Twelve pairs in 24 levels with a shell gap, with repulsive pairing

A grain has 24 twofold levels at ε₁, …, ε₂₄ = 0, 1, 2, 3, 4, 5, 6, 7, 8, 9, 10, 11, 16, 17, 18, 19, 20, 21, 22, 23, 24, 25, 26, 27. With b_i† creating a pair in level i and n_i = b_i†b_i = 0 or 1, H = Σ 2ε_i n_i − Σ G_ij b_i†b_j, where G_ij = −0.5 for all i and j. Bound the lowest energy E of 24 electrons that are all paired (2,704,156 states).

After allowing for any numerical error, bounds are rounded outwards (lower ones down, upper ones up). Gaps come from the printed numbers.

The best single filling of twelve levels gives E ≤ 132 + 6 = 138. Second-order perturbation theory lowers that by 0.5²/10 + 0.5²/12 + 0.5²/12 + 0.5²/14 + … (144 terms) ≈ 1.264, to 136.736, which the bounds below show to be under E. ⟨H⟩ is linear in the positive matrix P_ij = ⟨b_i†b_j⟩ of trace 12, and a single pair's energies are ≥ 0.25, 2.28, 4.31, 6.33, …, so E ≥ 12·0.25 = 3.00. Yang's cap of 12·13/24 = 13/2 on P's eigenvalues gives E ≥ (13/2)·0.25 + (11/2)·2.28 ≥ 14.16.

Projected BCS gives E ≤ 137.099, a gain of 0.901 on the single filling, and gaps are shares of that. Minimizing ⟨H⟩ under more and more conditions that every state obeys (⪰ 0 marks a Gram matrix) gives lower bounds:
(1) P ⪰ 0, ⟨n_i⟩ ≤ 1 and Σ⟨n_i⟩ = 12 (300 moments, 0.1 s): E ≥ 131.999, gap 566%. This optimum has |P(1,2)| = 0.18, above √((1 − ⟨n₁⟩)(1 − ⟨n₂⟩)) = √((1 − 1.00)(1 − 1.00)), which (2) forbids.
(2) Holes, ⟨b_i b_j†⟩ ⪰ 0 (300 moments, 0.1 s): E ≥ 137.082, gap 1.9%.
(3) Positive density matrices for all 276 sets of two levels (576 moments, 1 s): E ≥ 137.082, no gain to these digits.
(4) ⟨n_i n_j⟩ ⪰ 0 and Σ_j ⟨n_i n_j⟩ = 12⟨n_i⟩ (576 moments, 1 s): E ≥ 137.082, no gain to these digits.
(5) The 48 matrices ⟨m b_i†b_j + (1 − m) b_j b_i†⟩ ⪰ 0, with m = n_k or 1 − n_k and i, j ≠ k (576 moments, 2 s): E ≥ 137.082, no gain to these digits.
At (5), dropping (2) gives 137.058, (3) gives 137.082 and (4) gives 137.082.

Some of the moments at some of these optima (uncertified), beside the trial states':
optimum | (1) | (2) | (4) | projected BCS
⟨n₁⟩ | 1.00 | 1.00 | 1.00 | 1.00
⟨n₉⟩ | 1.00 | 1.00 | 1.00 | 1.00
⟨n₁₀⟩ | 1.00 | 1.00 | 1.00 | 1.00
⟨n₁₁⟩ | 1.00 | 1.00 | 1.00 | 1.00
⟨n₁₂⟩ | 1.00 | 1.00 | 1.00 | 1.00
⟨n₁₃⟩ | 0.00 | 0.005 | 0.005 | 0.004
⟨n₁₄⟩ | 0.00 | 0.004 | 0.004 | 0.003
⟨n₁₅⟩ | 0.00 | 0.003 | 0.003 | 0.003
⟨n₁₆⟩ | 0.00 | 0.003 | 0.003 | 0.003
⟨n₂₄⟩ | 0.00 | 0.001 | 0.001 | 0.001
P(12,1) | −0.10 | 0.002 | 0.002 | 0.002
P(12,11) | −0.09 | 0.004 | 0.004 | 0.004
P(12,13) | 0.00 | −0.03 | −0.03 | −0.03
P(12,14) | 0.00 | −0.03 | −0.03 | −0.02
P(12,24) | 0.00 | −0.01 | −0.01 | −0.01
P's top eigenvalue | 1.18 | 1.05 | 1.05 | 1.04

So E is 137.082 to 137.099, with the lower bound from step (2), whose own certificate isn't printed. Other sectors are bounded by separate runs of step (5) and of the trial states. With levels 12 and 13 blocked by single electrons (energy 11 + 16) and eleven pairs in the rest, the total is 141.763 to 141.773. Breaking that pair changes the energy by 4.664 to 4.691, against 5 without interaction. With levels 11 and 13 blocked by single electrons (energy 10 + 16) and eleven pairs in the rest, the total is 142.756 to 142.767. Breaking that pair changes the energy by 5.657 to 5.685, against 6 without interaction.